Order of two Bloch levels at M in a tetragonal lattice with space group P4₂/ncm

A particle in the infinite continuum has H = −∇² + V, with

V = C₁ + 0.3 C₂ + 0.6 C₃
C₁ = cos x cos y cos z
C₂ = cos 2x + cos 2y
C₃ = sin 2x cos y sin z + cos x sin 2y sin z

The coordinates are the phases bᵢ·r of the cell's reciprocal basis, so ∇² = ∂x² + ∂y² + 1.5∂z², with energies in units of ħ²b₁²/2m. Reciprocal vectors G = (h, j, l) have integer entries, and |G|² = h² + j² + 1.5l².

At Bloch vector k = (1/2, 1/2, 0), sector A is even under (x, y, z) → (−x + π, y, z + π), and odd under (−y, x + π, −z + π). Sector B is even under (−y + π, −x + π, z), and odd under (−x + π, y, z + π). Bound their lowest levels, E_A and E_B, and Δ = E_B − E_A.

Bounds are rounded outwards (lower ones down, upper ones up), and each term in a sum's upper bound is rounded up. Percentages, and bounds on Δ for this V, come from the printed numbers.

Term by term V ≥ −(1×1 + 0.3×2 + 0.6×2) = −2.8, and subdividing the cell proves V ≥ v = −0.986.

Sector A has symmetrized waves of kinetic energy 0.5, 2, 2.5, …, of which nine are needed.

function | kinetic energy t | mean square
f₁ = cos(x/2 + y/2) + sin(x/2 − y/2) | 0.5 | 1
f₂ = cos(x/2 + y/2) cos z − sin(x/2 − y/2) cos z | 2 | 1/2
f₃ = sin(3x/2 + y/2) − cos(3x/2 − y/2) − sin(x/2 + 3y/2) − cos(x/2 − 3y/2) | 2.5 | 2
f₄ = [sin(3x/2 + y/2) + cos(3x/2 − y/2) + sin(x/2 + 3y/2) − cos(x/2 − 3y/2)] sin z | 4 | 1
f₅ = [sin(3x/2 + y/2) + cos(3x/2 − y/2) − sin(x/2 + 3y/2) + cos(x/2 − 3y/2)] cos z | 4 | 1
f₆ = cos(3x/2 + 3y/2) cos z + sin(3x/2 − 3y/2) cos z | 6 | 1/2
f₇ = cos(5x/2 + y/2) + sin(5x/2 − y/2) + cos(x/2 + 5y/2) + sin(x/2 − 5y/2) | 6.5 | 2
f₈ = [cos(5x/2 + y/2) − sin(5x/2 − y/2) − cos(x/2 + 5y/2) + sin(x/2 − 5y/2)] sin z | 8 | 1
f₉ = [sin(5x/2 + 3y/2) − cos(5x/2 − 3y/2) + sin(3x/2 + 5y/2) + cos(3x/2 − 5y/2)] sin z | 10 | 1

C₁f₁ = (1/4) f₂ + (1/4) f₅ + (1/4) f₆
C₂f₁ = −(1/2) f₃ + (1/2) f₇
C₃f₁ = (1/4) f₄ − (1/4) f₈ + (1/4) f₉
Vf₁ = 0.25 f₂ − 0.15 f₃ + 0.15 f₄ + 0.25 f₅ + 0.25 f₆ + 0.15 f₇ − 0.15 f₈ + 0.15 f₉

So f₁ has energy θ = 0.5, and squared couplings (after normalization) w₂ = 0.25²/2 = 0.03125, w₃ = 0.15²×2 = 0.045, w₄ = 0.15² = 0.0225, w₅ = 0.25² = 0.0625, w₆ = 0.25²/2 = 0.03125, w₇ = 0.15²×2 = 0.045, w₈ = 0.15² = 0.0225 and w₉ = 0.15² = 0.0225. Orthogonal to f₁, H ≥ t + v ≥ 2 − 0.986 = 1.014. By the Schur complement, any E below 1.014 with Σ w/(t + v − E) ≤ θ − E is a lower bound. At E = 0.35 the sum is 0.03125/0.664 + 0.045/1.164 + 0.085/2.664 + 0.03125/4.664 + 0.045/5.164 + 0.0225/6.664 + 0.0225/8.664 ≤ 0.048 + 0.039 + 0.032 + 0.007 + 0.009 + 0.004 + 0.003 = 0.142, and θ − E = 0.15, so E_A ≥ 0.35. Temple's inequality, with variance Σw = 0.2825 and the second level at least 1.014, gives 0.5 − 0.2825/0.514 ≥ −0.05. V averages 0 in f₃, so f₁ + u f₃ has energy (0.5 − 0.6 u + 5 u²)/(1 + 2 u²), and u = 0.074 gives E_A ≤ 0.48.

Sector B starts at t = 0.5, 2, 2, …, of which ten are needed.

function | t | mean square
g₁ = sin(x/2 + y/2) − cos(x/2 − y/2) | 0.5 | 1
g₂ = sin(x/2 + y/2) cos z + cos(x/2 − y/2) cos z | 2 | 1/2
g₃ = cos(3x/2 + y/2) + sin(3x/2 − y/2) + cos(x/2 + 3y/2) − sin(x/2 − 3y/2) | 2.5 | 2
g₄ = [cos(3x/2 + y/2) − sin(3x/2 − y/2) + cos(x/2 + 3y/2) + sin(x/2 − 3y/2)] cos z | 4 | 1
g₅ = [cos(3x/2 + y/2) − sin(3x/2 − y/2) + cos(x/2 + 3y/2) + sin(x/2 − 3y/2)] sin z | 4 | 1
g₆ = sin(3x/2 + 3y/2) sin z − cos(3x/2 − 3y/2) sin z | 6 | 1/2
g₇ = sin(3x/2 + 3y/2) cos z − cos(3x/2 − 3y/2) cos z | 6 | 1/2
g₈ = sin(5x/2 + y/2) − cos(5x/2 − y/2) + sin(x/2 + 5y/2) − cos(x/2 − 5y/2) | 6.5 | 2
g₉ = [sin(5x/2 + y/2) + cos(5x/2 − y/2) + sin(x/2 + 5y/2) + cos(x/2 − 5y/2)] sin z | 8 | 1
g₁₀ = [cos(5x/2 + 3y/2) + sin(5x/2 − 3y/2) + cos(3x/2 + 5y/2) − sin(3x/2 − 5y/2)] sin z | 10 | 1

C₁g₁ = −(1/4) g₂ − (1/4) g₄ + (1/4) g₇
C₂g₁ = −(1/2) g₃ + (1/2) g₈
C₃g₁ = (1/4) g₅ − (1/2) g₆ − (1/4) g₉ − (1/4) g₁₀
Vg₁ = −0.25 g₂ − 0.15 g₃ − 0.25 g₄ + 0.15 g₅ − 0.3 g₆ + 0.25 g₇ + 0.15 g₈ − 0.15 g₉ − 0.15 g₁₀

Here θ = 0.5, and w₂ = 0.25²/2 = 0.03125, w₃ = 0.15²×2 = 0.045, w₄ = 0.25² = 0.0625, w₅ = 0.15² = 0.0225, w₆ = 0.3²/2 = 0.045, w₇ = 0.25²/2 = 0.03125, w₈ = 0.15²×2 = 0.045, w₉ = 0.15² = 0.0225 and w₁₀ = 0.15² = 0.0225. E must stay below 2 − 0.986 = 1.014. At E = 0.34 the sum is 0.03125/0.674 + 0.045/1.174 + 0.085/2.674 + 0.07625/4.674 + 0.045/5.174 + 0.0225/6.674 + 0.0225/8.674 ≤ 0.047 + 0.039 + 0.032 + 0.017 + 0.009 + 0.004 + 0.003 = 0.151, and θ − E = 0.16, so E_B ≥ 0.34. Temple's inequality, with variance Σw = 0.3275, gives 0.5 − 0.3275/0.514 ≥ −0.14. V averages 0 in g₃, so g₁ + u g₃ has energy (0.5 − 0.6 u + 5 u²)/(1 + 2 u²), and u = 0.074 gives E_B ≤ 0.48.

So far −0.14 ≤ Δ ≤ 0.13, which leaves the order open. Now let P project on a sector's n functions of least kinetic energy, listed above or not. Ritz's upper bound ignores the rest. Schur's lower bound keeps the couplings to them, but lowers V to −0.986 among them. Aronszajn's lowers W = V + 0.986 ≥ 0 to WP(PWP)⁻¹PW, and also bounds the second level, which Temple's inequality needs.

sector | n | Ritz (upper) | Schur | Aronszajn | Temple | (upper − best lower)/splitting | time
A | 1 | 0.50 | 0.35 | 0.37 | 0.00 | 1478% | 5 ms
A | 3 | 0.463 | 0.417 | 0.419 | 0.334 | 500% | 5 ms
A | 7 | 0.441 | 0.427 | 0.427 | 0.383 | 159% | 4 ms
A | 16 | 0.42923 | 0.42906 | 0.42907 | 0.42780 | 1.8% | 6 ms
A | 37 | 0.4290916 | 0.4290822 | 0.4290823 | 0.4289589 | 0.11% | 9 ms
A | 85 | 0.42908278 | 0.42908275 | 0.42908275 | 0.42908247 | 0.00034% | 22 ms
B | 1 | 0.50 | 0.35 | 0.36 | −0.14 | 1591% | 5 ms
B | 3 | 0.480 | 0.388 | 0.398 | 0.205 | 932% | 5 ms
B | 7 | 0.444 | 0.414 | 0.415 | 0.330 | 330% | 4 ms
B | 17 | 0.4232 | 0.4199 | 0.4200 | 0.4028 | 36% | 6 ms
B | 38 | 0.420314 | 0.420282 | 0.420283 | 0.419910 | 0.35% | 10 ms
B | 88 | 0.42028492 | 0.42028482 | 0.42028482 | 0.42028285 | 0.0011% | 28 ms

Hence −0.00879796 ≤ Δ ≤ −0.00879783, and B is lower. Among all the levels at this k (uncertified), E_A is shared by bands 3 and 4 and E_B is shared by bands 1 and 2.

First-order perturbation theory gives Δ = 0, missing the splitting. Second order gives 0.5 − 0.03125/1.5 − 0.045/2 − 0.085/3.5 − 0.03125/5.5 − 0.045/6 − 0.0225/7.5 − 0.0225/9.5 ≈ 0.41383 for A, which is provably too low, by about 173% of |Δ|. For B it gives 0.5 − 0.03125/1.5 − 0.045/2 − 0.085/3.5 − 0.07625/5.5 − 0.045/6 − 0.0225/7.5 − 0.0225/9.5 ≈ 0.40565, which is provably too low, by about 166% of |Δ|.

By Hellmann–Feynman, ⟨C⟩ is a level's slope in that term's amplitude. Every term has mean 0 in f₁ and g₁. The means in the converged states are uncertified, and the last column is proved.

term | mean in state A | in state B | Δ without the term
C₁ | −0.06 | −0.06 | [−0.00919, −0.00918]
C₂ | −0.15 | −0.15 | [−0.00754, −0.00753]
C₃ | −0.03 | −0.06 | [−0.000001, 0.000001]